A two-dimensional exciton moving across a magnetic field

An electron and a hole with mass ratio m_h/m_e = 3 have pseudomomentum K = 3 across a field B = 1, which puts their guiding centres K/B = 3 apart. In units with reduced mass and Coulomb coupling 1, their relative motion has H = ½(p + A)² + 0.09375(x − 3)² + 0.09375y² − 1/r, with A = (−0.25y, 0.25x). Enclose E, the lowest level, in the 2D continuum.

Bounds, including intermediate ones, are rounded outwards (lower ones down, upper ones up), and each ε up to which W ≥ 0 is proved is rounded down. Gaps and percentages come from the printed numbers.

Expanded, H = H₀ − 1/r with H₀ = ½p² + 0.125r² − 0.5625x + 0.25L_z + 0.84375. Its normal modes have Ω⁴ − 0.625Ω² + 9/256 = 0, or Ω = 0.25 and 0.75. So its spectrum starts at E₀ = 0.5.

By the diamagnetic inequality, 0.49(p + A)² − 1/r ≥ −2/0.98. The rest of H is at least 0.061, so E ≥ −1.980. Giving 0.29p² to the attraction puts its level n = 1/2 at −2/0.58. Then H₀ − 0.29p² has Ω⁴ − 0.335Ω² + 0.0018063 = 0, or Ω = 0.07404 and 0.5740; and a classical minimum of −783/1088, so it's at least −0.396. Together, E ≥ −3.845. From above, the trial function e^(−λr) with n, m = 1/2, 0 has ⟨H⟩ = 0.5λ² − 2λ + 0.84375 + 0.1875/λ², and λ = 2 gives E ≤ −1.109.

To prove E ≥ ε, show that H − ε has no negative eigenvalue. For a share t of the kinetic energy, write H − ε = [t(p² + λ²)/2 − 1/r] + W. The bracket is diagonal in the Sturmians, which are Coulomb functions with the common exponent λ and ⟨1/r⟩ = 1. Its entries are tλn − 1, with n = radial nodes + |m| + ½, so only the first few are negative. If W ≥ 0, then W ≥ WP(PWP)⁻¹PW for any projector P (Aronszajn), and with P on a few Sturmians that leaves a finite matrix. For one function φ, with w = ⟨s, Wφ⟩ on each Sturmian s, the determinant changes sign, so that one negative eigenvalue is lifted, if ⟨φ, Wφ⟩ + Σw²/(tλn − 1) < 0. Sturmians left out of a table have w = 0.

Take t = 0.48, λ = 2.2 and ε = −1.191. Then H₀ − 0.24p² has Ω⁴ − 0.385Ω² + 0.00455625 = 0, or Ω = 0.110555 and 0.610555; and a classical minimum of −0.375, so it's at least −0.014445. That is at least ε + tλ²/2 = −0.0294, so W ≥ 0. For the single Sturmian φ with n, m = 1/2, 0, which L_z annihilates,
  Wφ = [0.572/r − 0.38525 + 0.125r² − 0.5625x]φ.
The table has each operator's element between s and φ at λ = 1. By scaling, w is their sum with the weights −0.38525/2.2 ≈ −0.17511, 0.125/2.2³ ≈ 0.011739 and −0.5625/2.2² ≈ −0.11622, plus 0.572 for s = φ.
s (n, m) | overlap | r² | x | w | tλn − 1 | w²/(tλn − 1)
1/2, 0 | 1/2 | 3/4 | 0 | 0.4932 | −0.472 | −0.5154
3/2, 0 | −1/2 | −9/4 | 0 | 0.06114 | 0.584 | 0.006401
3/2, 1 | 0 | 0 | 3√2/8 | −0.06163 | 0.584 | 0.006504
3/2, −1 | 0 | 0 | 3√2/8 | −0.06163 | 0.584 | 0.006504
5/2, 0 | 0 | 9/4 | 0 | 0.02641 | 1.64 | 4.3e-4
5/2, 1 | 0 | 0 | −√6/8 | 0.03558 | 1.64 | 7.7e-4
5/2, −1 | 0 | 0 | −√6/8 | 0.03558 | 1.64 | 7.7e-4
7/2, 0 | 0 | −3/4 | 0 | −0.008804 | 2.696 | 2.9e-5
The last column and ⟨φ, Wφ⟩ = 0.4932 add up to −7.9e-4 < 0. That lifts the bracket's only negative entry, so E ≥ −1.191.

A mixture φ = Σ c·s does better, at t = 0.51, λ = 2 and ε = −1.16. Then H₀ − 0.255p² has Ω⁴ − 0.37Ω² + 0.0036 = 0, or Ω = 0.1 and 0.6; and a classical minimum of −459/1024, so it's at least −0.098243. That covers ε + tλ²/2 = −0.14. With ⟨X⟩ for ⟨s, Xφ⟩ at λ = 2,
  w = ⟨s, Wφ⟩ = 0.98·n·c + 0.00375⟨1⟩ + 0.125⟨r²⟩ − 0.5625⟨x⟩ + 0.25⟨L_z⟩.
s (n, m) | c | ⟨1⟩ | ⟨r²⟩ | ⟨x⟩ | ⟨L_z⟩ | w | tλn − 1 | w²/(tλn − 1)
1/2, 0 | 20 | 5.000 | 1.875 | 0.2652 | 0 | 9.904 | −0.49 | −200.2
3/2, 0 | 0 | −5.000 | −5.625 | −0.7955 | 0 | −0.2744 | 0.53 | 0.14
3/2, 1 | 1 | 0.75000 | 0.93750 | 2.6517 | 0.75000 | 0.2859 | 0.53 | 0.15
3/2, −1 | 1 | 0.750000 | 0.937500 | 2.65165 | −0.750000 | −0.08905 | 0.53 | 0.015
5/2, 0 | 0 | 0 | 5.625 | 0.7955 | 0 | 0.2557 | 1.55 | 0.042
5/2, 1 | 0 | −0.4330 | −1.624 | −1.531 | −0.4330 | 0.5483 | 1.55 | 0.19
5/2, −1 | 0 | −0.4330 | −1.624 | −1.531 | 0.4330 | 0.7648 | 1.55 | 0.38
5/2, 2 | 0 | 0 | 0 | 0.5413 | 0 | −0.3045 | 1.55 | 0.060
5/2, −2 | 0 | 0 | 0 | 0.5413 | 0 | −0.3045 | 1.55 | 0.060
7/2, 0 | 0 | 0 | −1.8750 | −0.26517 | 0 | −0.08522 | 2.57 | 0.0028
7/2, 1 | 0 | 0 | 1.148 | 0 | 0 | 0.1435 | 2.57 | 0.0080
7/2, −1 | 0 | 0 | 1.148 | 0 | 0 | 0.1435 | 2.57 | 0.0080
7/2, 2 | 0 | 0 | 0 | −0.2421 | 0 | 0.1362 | 2.57 | 0.0072
7/2, −2 | 0 | 0 | 0 | −0.2421 | 0 | 0.1362 | 2.57 | 0.0072
9/2, 1 | 0 | 0 | −0.2965 | 0 | 0 | −0.03706 | 3.59 | 3.8e-4
9/2, −1 | 0 | 0 | −0.2965 | 0 | 0 | −0.03706 | 3.59 | 3.8e-4
Here Σ cw = 198.3 and the last column sums to −199.1. Their total is negative, so E ≥ −1.16.

Now P takes all Sturmians with n ≤ N. The upper bound is Rayleigh–Ritz's in the same shells, with its own λ, and both are checked in interval arithmetic.
N | functions | λ | t | lower | upper | gap/binding | seconds, given λ
1/2 | 1 | 2.1 | 0.5 | −1.185 | −1.109 | 0.047 | 0.03
3/2 | 4 | 1.8 | 0.54 | −1.1361 | −1.1326 | 0.0021 | 0.01
5/2 | 9 | 2.5 | 0.4 | −1.13450 | −1.13377 | 4.5e-4 | 0.01
9/2 | 25 | 2.5 | 0.4 | −1.1340088 | −1.1340033 | 3.4e-6 | 0.02
13/2 | 49 | 2.5 | 0.4 | −1.134005932 | −1.134005834 | 6.0e-8 | 0.03
The binding energy obeys 1.634005834 ≤ E₀ − E ≤ 1.634005932, and relative gaps use its lower end. The earlier lower bounds fall short of the best upper one by 52% (diamagnetic inequality), 166% (shared kinetic energy), 3.5% (one-function projection) and 1.6% (mixture).

Perturbation theory from −2 adds 57/64 at first order, and −0.002426 (|m| = 0) and −0.02596 (|m| = 1) at second order. Its total, −1.13776, is below the best lower bound by 0.23% of the binding energy.

At N = 5/2 and λ = 2.5, a small t leaves more Sturmians with tλn < 1, and a large t makes W ≥ 0 fail sooner:
t | 1/(tλ) | W ≥ 0 is proved up to ε = | lower
0.04 | 10.0 | 0.353 | none found
0.1 | 4.00 | 0.129 | none found
0.2 | 2.00 | −0.255 | −1.1369
0.4 | 1.00 | −1.104 | −1.13450
0.57 | 0.702 | −2.122 | −2.122

The best Ritz function's moments (uncertified), with the first trial's in brackets, are ⟨1/r⟩ ≈ 4.00 (4.00), ⟨x²⟩ ≈ 0.200 (0.188), ⟨y²⟩ ≈ 0.179 (0.188), ⟨x⟩ ≈ 0.0847 (0) and ⟨L_z⟩ ≈ −0.00252 (0). The weights of abs(m) = 0, 1 and 2 are 0.9896, 0.0102 and 1.9e-4.

Varying m_h/m_e, which leaves E₀ the same:
m_h/m_e | binding at least | at most
1.25 | 1.3843 | 1.3844
2 | 1.4873 | 1.4874
3 | 1.6340 | 1.6341
5 | 1.8423 | 1.8424

The lowest level of H + gx is concave in g, and its slope is the mean ⟨x⟩. So the chords between lower bounds at ±g and E ≤ −1.134005834 enclose that mean.
g | lower at g | lower at −g | mean ≥ | ≤
0.2 | −1.120523210 | −1.155163457 | 0.067 | 0.106
0.02 | −1.132349253 | −1.135737290 | 0.0828 | 0.0866
0.002 | −1.133836939 | −1.134175672 | 0.08444 | 0.08492
The exciton's velocity is dE/dK = 0.1875·(3 − ⟨x⟩), so 0.546577 ≤ dE/dK ≤ 0.546668, against 0.5625 without the field.